From DQG towards DQG+T1+T2, one inequality at a time: triplet BeN⁺, (6e, 8o)

The bond length is set to 1.61 Å. H is the Coulomb Hamiltonian of 6 electrons in the 8 natural orbitals of a ³A₂ CASSCF/cc-pVDZ solution, with 2 inner orbitals (2 a₁) kept full. This finite model is defined by its integrals in double precision, and its lower bounds say nothing about the continuum.

Orbitals (C2v labels; main atomic weights; outer means beyond the valence shells):
1 (a₁): N 2sσ
2 (a₁): σ; N 2p 76%, Be 2s 15%
3 (b₁), 4 (b₂): N 2pπ
5 (a₁): σ*; Be 2s 46%, N 2p 19%, non-valence 28%
6 (b₁), 7 (b₂): partly outer π
8 (a₁): partly outer N sσ

The determinant Φ with occupations |22110000⟩ and unpaired spins up lies at −68.6673 hartree. E is H's lowest triplet eigenvalue, in millihartree (mEh) from there, and −E will be called the correlation energy. Starting from the DQG lower bound, how much does each short violated inequality of type T1 or T2 buy?

Energy bounds are rounded outwards (lower ones down, upper ones up). The gaps and percentages that follow come from the printed numbers.

⟨H⟩ is linear in the one- and two-electron density matrices (the moments), so its minimum under conditions that every state obeys is a lower bound, here certified in interval arithmetic. The minimizing moments are called the optimum. With annihilators a, occupations n = a†a and their total N, ⟨B†B⟩ ≥ 0 for any linear combination B of monomials aa (D), a†a† (Q) or a†a (G). For aaa (T1) or a†aa (T2), the three-electron terms cancel in ⟨B†B + BB†⟩ ≥ 0. With S_z = S = 1, the sum rules are ⟨X(N↑ − 4)⟩ = ⟨X(N↓ − 2)⟩ = ⟨XS₊⟩ = 0 for X = 1 or a†a.

Full CI (384 ³A₂ functions) gives a state Ψ with the leading weights |22110000⟩ 0.955, |20112000⟩ 0.0082, |21011100⟩ 0.0067, |21101010⟩ 0.0067, |11111001⟩ 0.0029, |22000110⟩ 0.0023 and occupations 1.979, 1.956, 0.991, 0.991, 0.039, 0.016, 0.016, 0.011. Ψ proves E ≤ −81.388 and is numerically exact, so a lower bound's gap to that is its own slack. DQG gives E ≥ −90.88, a gap of 12% of the correlation energy, and DQG+T1+T2 gives E ≥ −81.629 (0.30%, in 8.1 s). Each step below finds a few monomials that expose a violation in the last optimum, imposes the condition on all their combinations (a small block of its matrix), and minimizes again. Progress is given as a share of the way from DQG to DQG+T1+T2. Moments are uncertified, and those of the DQG optimum include the occupations 1.974, 1.932, 0.998, 0.998, 0.045, 0.019, 0.019, 0.015.

Step 1. The optimum violates T2 on orbitals 2 [σ], 3 [N 2pπ], 5 [σ*] and 6 [partly outer π]. Take B₁ = a†₃↑a₅↓a₃↓ and B₂ = a†₆↑a₃↓a₂↓ (braces are anticommutators).
rounded mean of | Ψ | DQG
{B₁†, B₁} = (1−n₃↑)n₃↓n₅↓ + n₃↑(1−n₃↓)(1−n₅↓) = n₃↑ − n₃↑n₃↓ − n₃↑n₅↓ + n₃↓n₅↓ | 0.9691 | 0.9595
{B₂†, B₂} = n₂↓n₃↓(1−n₆↑) + (1−n₂↓)(1−n₃↓)n₆↑ | 0.0058 | 0.0032
{B₁†, B₂} = [n₃↓ + (1−n₃↓)]a†₅↓a†₆↑a₃↑a₂↓ = a†₅↓a†₆↑a₃↑a₂↓ | 0.0636 | 0.0658
In the last column the cross term's size exceeds the Cauchy–Schwarz limit √(0.9595×0.0032) = 0.0554. For B = B₁ − 11B₂, ⟨B†B + BB†⟩ = 0.9595 + 121×0.0032 − 22×0.0658 = −0.1009, against 0.2717 in Ψ. Then E ≥ −90.88, with no visible gain.

Step 2. The optimum violates T1 on orbitals 1 [N 2sσ], 2 [σ], 3, 4 [N 2pπ], 5 [σ*] and 6, 7 [partly outer π]. Take B₁ = a₇↑a₅↑a₄↓, B₂ = a₆↑a₅↑a₃↓ and B₃ = a₅↑a₂↑a₁↓.
rounded mean of | Ψ | after step 1
{B₁†, B₁} = n₄↓n₅↑n₇↑ + (1−n₄↓)(1−n₅↑)(1−n₇↑) = 1 − n₄↓ − n₅↑ − n₇↑ + n₄↓n₅↑ + n₄↓n₇↑ + n₅↑n₇↑ | 0.9692 | 0.9642
{B₂†, B₂} = n₃↓n₅↑n₆↑ + (1−n₃↓)(1−n₅↑)(1−n₆↑) | 0.9692 | 0.9642
{B₃†, B₃} = n₁↓n₂↑n₅↑ + (1−n₁↓)(1−n₂↑)(1−n₅↑) | 0.0048 | 0.0040
{B₁†, B₂} = [n₅↑ + (1−n₅↑)]a†₄↓a†₇↑a₆↑a₃↓ = a†₄↓a†₇↑a₆↑a₃↓ | −0.0024 | −0.0048
{B₁†, B₃} = −[n₅↑ + (1−n₅↑)]a†₄↓a†₇↑a₂↑a₁↓ = −a†₄↓a†₇↑a₂↑a₁↓ | −0.0369 | −0.0534
{B₂†, B₃} = −[n₅↑ + (1−n₅↑)]a†₃↓a†₆↑a₂↑a₁↓ = −a†₃↓a†₆↑a₂↑a₁↓ | 0.0369 | 0.0533
For B = B₁ − B₂ + 14B₃, the last column gives ⟨B†B + BB†⟩ = 0.9642 + 0.9642 + 196×0.0040 + 2×0.0048 − 28×0.0534 − 28×0.0533 = −0.2656, against 0.8176 in Ψ. Then E ≥ −90.84, up by 0.04, and 0.4% of the way.

Step 3. The optimum violates T2 on orbitals 1 [N 2sσ], 2 [σ] and 5 [σ*]. Take B₁ = a†₅↓a₂↑a₁↑ and B₂ = a†₁↓a₅↑a₂↑.
rounded mean of | Ψ | after step 2
{B₁†, B₁} = n₁↑n₂↑(1−n₅↓) + (1−n₁↑)(1−n₂↑)n₅↓ = n₅↓ + n₁↑n₂↑ − n₁↑n₅↓ − n₂↑n₅↓ | 0.9639 | 0.9630
{B₂†, B₂} = (1−n₁↓)n₂↑n₅↑ + n₁↓(1−n₂↑)(1−n₅↑) | 0.0032 | 0.0005
{B₁†, B₂} = [n₂↑ + (1−n₂↑)]a†₁↑a†₁↓a₅↓a₅↑ = a†₁↑a†₁↓a₅↓a₅↑ | −0.0255 | −0.0360
In the last column the cross term's size exceeds the Cauchy–Schwarz limit √(0.9630×0.0005) = 0.0219. For B = B₁ + 18B₂, ⟨B†B + BB†⟩ = 0.9630 + 324×0.0005 − 36×0.0360 = −0.1710, against 1.0827 in Ψ. Then E ≥ −90.83, up by 0.01, and 0.5% of the way.

Step 4. The optimum violates T1 on orbitals 1 [N 2sσ], 4 [N 2pπ], 7 [partly outer π] and 8 [partly outer N sσ]. Take B₁ = a₈↑a₇↓a₇↑ and B₂ = a₇↑a₄↑a₁↓.
rounded mean of | Ψ | after step 3
{B₁†, B₁} = n₇↑n₇↓n₈↑ + (1−n₇↑)(1−n₇↓)(1−n₈↑) = 1 − n₇↑ − n₇↓ − n₈↑ + n₇↑n₇↓ + n₇↑n₈↑ + n₇↓n₈↑ | 0.9798 | 0.9786
{B₂†, B₂} = n₁↓n₄↑n₇↑ + (1−n₁↓)(1−n₄↑)(1−n₇↑) | 0.0019 | −0.0002
{B₁†, B₂} = [n₇↑ + (1−n₇↑)]a†₇↓a†₈↑a₄↑a₁↓ = a†₇↓a†₈↑a₄↑a₁↓ | −0.0160 | −0.0283
The last column's −0.0002 for B₂ is already impossible, and the cross term makes it worse. For B = B₁ + 21B₂, ⟨B†B + BB†⟩ = 0.9786 − 441×0.0002 − 42×0.0283 = −0.2982, against 1.1457 in Ψ. Then E ≥ −90.82, up by 0.01, and 0.6% of the way.

Step 5. The optimum violates T1 on orbitals 1 [N 2sσ], 3 [N 2pπ] and 6 [partly outer π]. For B = a₆↑a₃↑a₁↓, {B†, B} = n₁↓n₃↑n₆↑ + (1−n₁↓)(1−n₃↑)(1−n₆↑) = 1 − n₁↓ − n₃↑ − n₆↑ + n₁↓n₃↑ + n₁↓n₆↑ + n₃↑n₆↑ has the mean 0.0019 in Ψ, but −0.0009 in that optimum. Then E ≥ −90.79, up by 0.03, and 1.0% of the way.

Step 6. The optimum violates T1 on orbitals 1 [N 2sσ], 3 [N 2pπ], 6 [partly outer π] and 8 [partly outer N sσ]. Take B₁ = a₈↑a₆↓a₆↑ and B₂ = a₆↑a₃↑a₁↓.
rounded mean of | Ψ | after step 5
{B₁†, B₁} = n₆↑n₆↓n₈↑ + (1−n₆↑)(1−n₆↓)(1−n₈↑) = 1 − n₆↑ − n₆↓ − n₈↑ + n₆↑n₆↓ + n₆↑n₈↑ + n₆↓n₈↑ | 0.9798 | 0.9787
{B₂†, B₂} = n₁↓n₃↑n₆↑ + (1−n₁↓)(1−n₃↑)(1−n₆↑) | 0.0019 | 0.0000
{B₁†, B₂} = [n₆↑ + (1−n₆↑)]a†₆↓a†₈↑a₃↑a₁↓ = a†₆↓a†₈↑a₃↑a₁↓ | 0.0160 | 0.0296
In the last column B₂ has a mean square of about zero, which by Cauchy–Schwarz leaves no room for such a cross term. For B = B₁ − 21B₂, ⟨B†B + BB†⟩ = 0.9787 + 441×0.0000 − 42×0.0296 = −0.2645, against 1.1457 in Ψ. Then E ≥ −90.73, up by 0.06, and 1.6% of the way.

Step 7. The optimum violates T2 on orbitals 2 [σ], 3, 4 [N 2pπ], 5 [σ*] and 6, 7 [partly outer π]. Take B₁ = a†₄↑a₅↓a₃↓, B₂ = a†₆↑a₄↓a₂↓ and B₃ = a†₇↑a₃↓a₂↓, with {B₁†, B₂} = 0.
rounded mean of | Ψ | after step 6
{B₁†, B₁} = n₃↓(1−n₄↑)n₅↓ + (1−n₃↓)n₄↑(1−n₅↓) = n₄↑ − n₃↓n₄↑ + n₃↓n₅↓ − n₄↑n₅↓ | 0.9682 | 0.9594
{B₂†, B₂} = n₂↓n₄↓(1−n₆↑) + (1−n₂↓)(1−n₄↓)n₆↑ | 0.0081 | 0.0061
{B₃†, B₃} = n₂↓n₃↓(1−n₇↑) + (1−n₂↓)(1−n₃↓)n₇↑ | 0.0081 | 0.0061
{B₁†, B₃} = [n₃↓ + (1−n₃↓)]a†₅↓a†₇↑a₄↑a₂↓ = a†₅↓a†₇↑a₄↑a₂↓ | −0.0636 | −0.0654
{B₂†, B₃} = −[n₂↓ + (1−n₂↓)]a†₄↓a†₇↑a₆↑a₃↓ = −a†₄↓a†₇↑a₆↑a₃↓ | 0.0024 | 0.0045
For B = B₁ − 7B₂ + 11B₃, the last column gives ⟨B†B + BB†⟩ = 0.9594 + 49×0.0061 + 121×0.0061 − 22×0.0654 − 154×0.0045 = −0.1354, against 0.5764 in Ψ. Then E ≥ −90.73, with no visible gain.

Step 8. The optimum violates T1 on orbitals 1 [N 2sσ], 3, 4 [N 2pπ] and 6, 7 [partly outer π]. Take B₁ = a₄↑a₃↑a₁↓ and B₂ = a₇↑a₆↑a₁↓.
rounded mean of | Ψ | after step 7
{B₁†, B₁} = n₁↓n₃↑n₄↑ + (1−n₁↓)(1−n₃↑)(1−n₄↑) = 1 − n₁↓ − n₃↑ − n₄↑ + n₁↓n₃↑ + n₁↓n₄↑ + n₃↑n₄↑ | 0.9687 | 0.9718
{B₂†, B₂} = n₁↓n₆↑n₇↑ + (1−n₁↓)(1−n₆↑)(1−n₇↑) | 0.0088 | 0.0028
{B₁†, B₂} = [n₁↓ + (1−n₁↓)]a†₃↑a†₄↑a₇↑a₆↑ = a†₃↑a†₄↑a₇↑a₆↑ | 0.0486 | 0.0570
In the last column the cross term's size exceeds the Cauchy–Schwarz limit √(0.9718×0.0028) = 0.0522. For B = B₁ − 14B₂, ⟨B†B + BB†⟩ = 0.9718 + 196×0.0028 − 28×0.0570 = −0.0754, against 1.3327 in Ψ. Then E ≥ −90.73, with no visible gain.

Some later steps, taken in the same way:
step | type | the block's lowest eigenvalue | E ≥ | of the way | gap over −E
10 | T2 | −0.00076 | −90.72 | 1.7% | 11%
15 | T2 | −0.00077 | −90.66 | 2.4% | 11%
20 | T1 | −0.00059 | −90.50 | 4.1% | 11%
30 | T1 | −0.00045 | −90.36 | 5.6% | 11%
40 | T2 | −0.00038 | −90.17 | 7.7% | 11%

At step 10, withdrawing the block of step 1, 2, 3, 4, 5, 6, 7 or 8 would cost under 0.01, 0.08, under 0.01, 0.06, under 0.01, 0.07, under 0.01 or under 0.01 mEh. After step 40, the whole matrices still have an eigenvalue of −0.0041 in T1 and −0.0087 in T2.